The order of the levels of a power plus a logarithm

In the continuum in three dimensions, H = −∇² + V(r) (ħ = 1, mass ½), with V(r) = r² + 4 ln r. A level's label starts with its number of radial nodes plus one. In what order do the lowest levels come, and how short a proof does each step have?

Bounds are rounded outwards (lower ones down, upper ones up), and each staircase's heights away from the curve that it bounds, sometimes with an extra margin. Gaps between levels come from the printed numbers.

At a fixed energy ε, w = √r times the radial function obeys w″ = Qw in the variable ln r, with Q = (ℓ + ½)² + r²(V − ε). By Sturm's theorem its zeros count the sector's levels below ε, and raising Q can only remove zeros. So a staircase above Q can prove that one level is below ε, and a staircase below Q that the next is above. The table lists consecutive levels from a validated integration, with the running number of states, not counting spin. It then gives the uncertified kinetic energy, the gap to the next level, between the middles of their intervals and relative to the lower one's kinetic energy, a separating ε, and the fewest steps found for the two staircases, with at most 60 each and round radii.

level | E between | states | ⟨T⟩ | gap | ε | steps
1s | 2.367 and 2.368 | 1 | 2.82 | 128% | 4.9 | 5 + 4
1p | 5.982 and 5.983 | 4 | 3.70 | 59% | 7.1 | 8 + 13
2s | 8.154 and 8.155 | 5 | 4.62 | 16% | 8.7 | 35 + 27
1d | 8.906 and 8.907 | 10 | 4.65 | 45% | 9.9 | 9 + 11
2p | 10.978 and 10.979 | 13 | 5.61 | 10% | 11.3 | 50 + 20
1f | 11.546 and 11.547 | 20 | 5.61 | 27% | 12 | 16 + 21
3s | 13.070 and 13.071 | 21 | 6.57 | 7.8% | – | none found
2d | 13.584 and 13.585 | 26 | 6.59 | 6.8% | 13.9 | 47 + 39
1g | 14.033 and 14.034 | 35 | 6.59 | – | – | –

Three of these pairs of staircases are written out below. On a step of height ±k², let a be k times its length in ln r. Then y = w′/w becomes k(y + k tanh a)/(k + y tanh a) for +k², and k(y − k tan a)/(k + y tan a) for −k². A finite first step starts w at y = k, and the last step adds a zero if it's entered with y < −k. A wall is an infinitely high step, which starts w at zero or ends the count. Each row gives the radius where a step ends, its height (proved in interval arithmetic), a, the new y and the zeros so far. The proof itself uses unrounded a and y.

For 1p < 7.1, Q = 2.25 − 7.1r² + r⁴ + 4r² ln r, and a staircase above Q must give at least one zero:
r | height | a | y | zeros
0.45 | 2.26 | – | 1.503 | 0
0.66 | 0.21 | 0.1755 | 1.008 | 0
0.84 | −1.37 | 0.2823 | 0.5351 | 0
1.05 | −2.75 | 0.3700 | −0.09611 | 0
1.65 | −4.14 | 0.9197 | −2.949 | 0
2 | 0.95 | 0.1875 | −6.303 | 0
2.65 | 29.09 | 1.518 | 22.84 | 1
∞ | wall | – | – | 1

For 2s > 7.1, Q = 0.25 − 7.1r² + r⁴ + 4r² ln r, and a staircase below Q must give at most one zero:
r | height | a | y | zeros
0.071 | 0.16 | – | 0.4000 | 0
0.155 | −0.1 | 0.2469 | 0.2429 | 0
0.225 | −0.41 | 0.2386 | 0.07975 | 0
0.295 | −0.79 | 0.2408 | −0.1355 | 0
0.37 | −1.25 | 0.2533 | −0.4386 | 0
0.45 | −1.8 | 0.2626 | −0.8763 | 0
0.55 | −2.53 | 0.3192 | −1.714 | 0
0.7 | −3.69 | 0.4633 | −4.824 | 0
1.85 | −7.2 | 2.608 | −1.570 | 1
2.15 | −3.92 | 0.2975 | −2.876 | 1
2.55 | 2.95 | 0.2931 | −4.565 | 1
3.7 | 20.71 | 1.694 | −4.984 | 1
∞ | 162.11 | – | k ≈ 12.73 | 1

For 1d < 9.9, Q = 6.25 − 9.9r² + r⁴ + 4r² ln r, and a staircase above Q must give at least one zero:
r | height | a | y | zeros
0.69 | 6.26 | – | 2.502 | 0
0.94 | 1.06 | 0.3183 | 1.612 | 0
1.15 | −1.93 | 0.2801 | 0.9091 | 0
1.4 | −4.35 | 0.4103 | 0.001633 | 0
1.95 | −6.67 | 0.8558 | −2.971 | 0
2.2 | −2.97 | 0.2079 | −5.239 | 0
2.5 | 6.35 | 0.3221 | −12.63 | 0
3.3 | 69.04 | 2.307 | 9.147 | 1
∞ | wall | – | – | 1

For 2p > 9.9, Q = 2.25 − 9.9r² + r⁴ + 4r² ln r, and a staircase below Q must give at most one zero:
r | height | a | y | zeros
0.29 | 1 | – | 1.000 | 0
0.42 | −0.1 | 0.1171 | 0.7017 | 0
0.54 | −1.3 | 0.2865 | 0.3096 | 0
0.66 | −2.6 | 0.3236 | −0.2172 | 0
0.81 | −4.4 | 0.4296 | −1.237 | 0
1 | −6.7 | 0.5454 | −3.954 | 0
2.15 | −11.9 | 2.641 | −1.269 | 1
2.4 | −8 | 0.3111 | −2.545 | 1
2.7 | −1.5 | 0.1443 | −3.901 | 1
3.2 | 12.1 | 0.5910 | −5.075 | 1
∞ | 53.3 | – | k ≈ 7.301 | 1

For 1f < 12, Q = 12.25 − 12r² + r⁴ + 4r² ln r, and a staircase above Q must give at least one zero:
r | height | a | y | zeros
0.73 | 12.26 | – | 3.501 | 0
0.95 | 5.47 | 0.6161 | 2.627 | 0
1.1 | 2.05 | 0.2099 | 2.119 | 0
1.25 | −0.34 | 0.07454 | 1.632 | 0
1.35 | −2.66 | 0.1255 | 1.267 | 0
1.45 | −4.11 | 0.1449 | 0.8898 | 0
1.6 | −5.43 | 0.2294 | 0.3174 | 0
1.75 | −7.1 | 0.2388 | −0.3219 | 0
2.1 | −8.13 | 0.5199 | −2.089 | 0
2.25 | −6.44 | 0.1751 | −2.970 | 0
2.4 | −3.52 | 0.1211 | −3.962 | 0
2.6 | 2.67 | 0.1308 | −5.476 | 0
2.8 | 11.93 | 0.2560 | −7.649 | 0
3.1 | 32.78 | 0.5827 | −15.53 | 0
3.8 | 124.6 | 2.273 | 12.71 | 1
∞ | wall | – | – | 1

For 3s > 12, Q = 0.25 − 12r² + r⁴ + 4r² ln r, and a staircase below Q must give at most two zeros:
r | height | a | y | zeros
0.044 | 0.2 | – | 0.4472 | 0
0.08 | 0.1 | 0.1891 | 0.4005 | 0
0.13 | −0.1 | 0.1535 | 0.2939 | 0
0.185 | −0.4 | 0.2231 | 0.1361 | 0
0.225 | −0.7 | 0.1638 | −0.002133 | 0
0.28 | −1.1 | 0.2294 | −0.2471 | 0
0.32 | −1.5 | 0.1635 | −0.4647 | 0
0.37 | −2 | 0.2053 | −0.8150 | 0
0.43 | −2.6 | 0.2423 | −1.387 | 0
0.5 | −3.4 | 0.2781 | −2.436 | 0
0.62 | −5 | 0.4810 | −8.353 | 0
0.99 | −10.6 | 1.524 | 1.449 | 1
1.1 | −12.4 | 0.3710 | 0.06834 | 1
1.25 | −14.7 | 0.4901 | −1.959 | 1
1.4 | −16.8 | 0.4645 | −5.276 | 1
2.35 | −20.8 | 2.362 | −0.3590 | 2
2.55 | −16.7 | 0.3338 | −1.832 | 2
2.8 | −11.2 | 0.3130 | −3.542 | 2
3 | −0.1 | 0.02182 | −4.698 | 2
3.3 | 12.7 | 0.3397 | −6.210 | 2
∞ | 40.1 | – | k ≈ 6.332 | 2